The order of the low levels of LiHe₂H⁶⁺ (line, R = 1.25 bohr)

Two electrons move in the continuum around fixed nuclei: He(1), Li, He(2) and H lie on a line in that order, with spacing R, where R = 1.25. In atomic units Ĥ = h₁ + h₂ + 1/r₁₂, with h = −∇²/2 − 2/r_He(1) − 3/r_Li − 2/r_He(2) − 1/r_H. Energies omit the nuclear repulsion, 2/1.25 + 2·6/1.25 + 3/2.5 + 4/2.5 + 2/3.75 ≈ 14.533. The point group is C∞v, of whose rotations about the z axis only multiples of 45° are used to sort the states. Levels are numbered 1¹Σ⁺, 2¹Σ⁺, … in each sector. How much of their order can be proved?

Bounds are rounded outwards (lower ones down, upper ones up). Gaps come from the printed numbers.

The states of h below −1.51 are counted by the eigenvalues above 1 of its Birman–Schwinger kernel. Expanding that in 2024 Sturmians, with a bound on the rest, shows that eigenvalue number 29 is at most 0.983, so there are only 28: 10×σ + 5×π + 3×δ + φ. Gaussian orbitals |i⟩ approximate those, and 3×π + 5×σ + δ more allow for correlation. Bounds on their residuals prove h ≥ Σ eᵢ|i⟩⟨i| − 1.51(1 − P), where P projects on all 41. These are the main ones used below, with their radius about the centre of charge, their mean inverse distance from each kind of centre (which shows where they sit) and their e:

orbital | √⟨r²⟩ | ⟨1/r_He(1)⟩ | ⟨1/r_Li⟩ | ⟨1/r_He(2)⟩ | ⟨1/r_H⟩ | e
1σ | 0.666 | 0.82 | 2.94 | 0.85 | 0.41 | −8.151
2σ | 1.21 | 0.76 | 0.92 | 1.85 | 0.67 | −5.789
3σ | 1.56 | 1.82 | 1.06 | 0.79 | 0.41 | −5.091
1π | 1.32 | 0.63 | 0.99 | 0.71 | 0.41 | −3.995
4σ | 2.0 | 0.41 | 0.74 | 0.83 | 1.16 | −3.352
5σ | 1.9 | 0.60 | 0.71 | 0.72 | 0.50 | −3.192

Without repulsion a configuration has its bare energy, the sum of its e. A state with an electron outside P is only known to lie above −8.151 − 1.51 = −9.661, a ceiling on every bound from these orbitals. Bazley's projection restores part of the repulsion: by Cauchy–Schwarz, 1/r₁₂ is at least the operator that is (Q r₁₂ Q)⁻¹ on a set Q of configurations and 0 elsewhere, so that replacement lowers every level. Here Q holds all 1681 products, and the true Ĥ in the same space gives upper bounds (28 s). Each gap is relative to the level's distance below the one-electron ion at −8.143.

level | leading configuration (uncertified) | its bare energy | lower | upper | gap
1¹Σ⁺ | (1σ)² 95% | −8.151 − 8.151 = −16.302 | −14.768 | −14.624 | 2.2%
1³Σ⁺ | 1σ 2σ 99% | −8.151 − 5.789 = −13.940 | −13.189 | −13.169 | 0.40%
2¹Σ⁺ | 1σ 2σ 97% | −8.151 − 5.789 = −13.940 | −13.031 | −12.987 | 0.91%
2³Σ⁺ | 1σ 3σ 99% | −8.151 − 5.091 = −13.242 | −12.500 | −12.474 | 0.60%
3¹Σ⁺ | 1σ 3σ 93% | −8.151 − 5.091 = −13.242 | −12.335 | −12.249 | 2.1%
1³Π | 1σ 1π 98% | −8.151 − 3.995 = −12.146 | −11.357 | −11.333 | 0.75%
1¹Π | 1σ 1π 95% | −8.151 − 3.995 = −12.146 | −11.256 | −11.212 | 1.4%
3³Σ⁺ | 1σ 4σ 90% | −8.151 − 3.352 = −11.503 | −10.966 | −10.941 | 0.89%
4¹Σ⁺ | 1σ 4σ 70% | −8.151 − 3.352 = −11.503 | −10.917 | −10.877 | 1.5%
4³Σ⁺ | 1σ 5σ 91% | −8.151 − 3.192 = −11.343 | −10.733 | −10.712 | 0.82%
5¹Σ⁺ | (2σ)² 38% | −5.789 − 5.789 = −11.578 | −10.730 | −10.682 | 1.9%

The same calculation puts every other level at −10.670 or above, so exactly 5·1 + 1·2 + 4·3 + 1·6 = 25 states lie lower, counting each level's spin and spatial degeneracy. The proved order is 1¹Σ⁺ < 1³Σ⁺ < 2¹Σ⁺ < 2³Σ⁺ < 3¹Σ⁺ < 1³Π < 1¹Π < 3³Σ⁺ < 4¹Σ⁺ < {4³Σ⁺, 5¹Σ⁺}, with overlapping enclosures in braces.

Separate Temple–Lehmann bounds with correlated Gaussians narrow 1¹Σ⁺ to [−14.635103, −14.634993], 1³Σ⁺ to [−13.170571, −13.169960], 2¹Σ⁺ to [−12.99108, −12.99067], 3¹Σ⁺ to [−12.25906, −12.25821] and 1³Π to [−11.33650, −11.33537].

Where one configuration makes up at least half of both a triplet and a singlet of the same symmetry, the best of these enclosures test Hund's rule. The means are those of the pure configuration in each spin:

configuration | levels | ⟨r₁₂⟩ | ⟨1/r₁₂⟩ | singlet − triplet | lower level
1σ 2σ | 1³Σ⁺, 2¹Σ⁺ | 1.46, 1.27 | 0.783, 0.996 | [0.178880, 0.179901] | triplet
1σ 3σ | 2³Σ⁺, 3¹Σ⁺ | 1.46, 1.39 | 0.771, 1.01 | [0.21494, 0.24179] | triplet
1σ 1π | 1³Π, 1¹Π | 1.40, 1.27 | 0.843, 1.02 | [0.07937, 0.12450] | triplet
1σ 4σ | 3³Σ⁺, 4¹Σ⁺ | 2.10, 2.07 | 0.589, 0.705 | [0.024, 0.089] | triplet